Delsarte–Yudin bounds for 105 axes on ℝP⁵ with the frame potential (1 − r²)^(7/2)

N = 105 undirected axes in ℝ⁶ act as classical particles. Two at an angle θ have the distance r = sin θ. The energy E sums (1 − r²)^(7/2) over all 5460 pairs, and E₀ is its minimum. Particles may coincide.

Bounds are rounded outwards (lower ones down, upper ones up). Gaps and the slack on the trial come from the printed bounds.

With t = cos²θ, a pair has f(t) = t^(7/2). The zonal polynomials of ℝP⁵ are P₁ = (6t − 1)/5, P₂ = (80t² − 48t + 3)/35, P₃ = (112t³ − 120t² + 30t − 1)/21, P₄ = (2304t⁴ − 3584t³ + 1680t² − 240t + 5)/165, P₅ = (5632t⁵ − 11520t⁴ + 8064t³ − 2240t² + 210t − 3)/143, … By the addition theorem, each structure factor S_k = 1 + (2/105) Σ_pairs P_k(t) is a sum of squares. For h = Σ c_k P_k,
E = 5512.5 c₀ − 52.5 h(1) + Σ_pairs (f − h) + 52.5 Σ_(k≥1) c_k S_k,
so E₀ ≥ 5512.5 c₀ − 52.5 h(1) if h ≤ f and c₁, c₂, … ≥ 0. Numerically f = 0.0235 + 0.253 P₁ + 0.443 P₂ + 0.250 P₃ + 0.0323 P₄ − 0.00320 P₅ + 0.000776 P₆ − 0.000265 P₇ + … The negative P₅ term rules out h = f.

Linear programs find h, and interval arithmetic proves h ≤ f. The dual optimum (uncertified) gives a particle w partners at each contact point t, and its first negative S_k shows the least degree worth trying next.
degree | t (w) with w ≥ 0.01 | f(t) | lower bound | next S_k ≤ −0.002 (k ≤ 14) | seconds
1 | 0.159 (104) | 0.002 | 8.6 | S₂ = −6.7 | 0.06
2 | 0 (55.1), 0.337 (48.9) | 0, 0.022 | 57.1 | S₃ = −2.2 | 0.06
3 | 0.052 (74.1), 0.423 (29.9) | 3×10⁻⁵, 0.049 | 77.69 | S₆ = −0.93 | 0.04
6 | 0 (19.4), 0.078 (56.6), 0.432 (27.9) | 0, 0.0001, 0.053 | 78.195 | – | 0.05

The best of 91 descents has, numerically, 105 inequivalent sites, with t from 0 to 0.582. Its S_k start 9.0×10⁻⁵, 0.00031, 0.0035, 1.3, 1.7, 0.54, 0.91. Its verified energy gives 78.195 ≤ E₀ ≤ 79.065. Random positions average 128.40, so the correlation energy (the amount that the upper bound saves) is 49.34. Relative to the correlation energy, the gap is 143% at degree 1, 45% at 2, 2.8% at 3 and 1.8% at 6.

A short certificate is exactly
h = 0.022481 + 0.23917 P₁ + 0.40264 P₂ + 0.1959 P₃ + 0.01097 P₆,
with h ≤ f proved on 16 subintervals. It has h(1) = 0.871161 against f(1) = 1, so E₀ ≥ 78.190. Its slack on the trial is 0.875. From unrounded values, the S_k supply 40.9% of that, including S₃ (4.1%) and S₆ (35.9%). The table shares out the rest, assigning the trial's pairs to the nearest local minimum of f − h.
t | P₁, P₂, P₃, P₆ | f | h | pairs | share of slack
0 | −0.2, 0.086, −0.048, 0.015 | 0 | −0.000001 | 1777 | 2.2%
0.078 | −0.106, −0.007, 0.032, −0.012 | 0.000133 | 0.000132 | 2227 | 13.1%
0.432 | 0.318, −0.08, −0.067, −0.023 | 0.052990 | 0.052989 | 1456 | 43.8%

The same h gives E₀ ≥ 0.0112405N² − 0.4355805N for every N.
N | lower | upper
103 | 74.385 | 75.240
104 | 76.276 | 77.151
105 | 78.190 | 79.065
106 | 80.126 | 81.032
107 | 82.085 | 82.997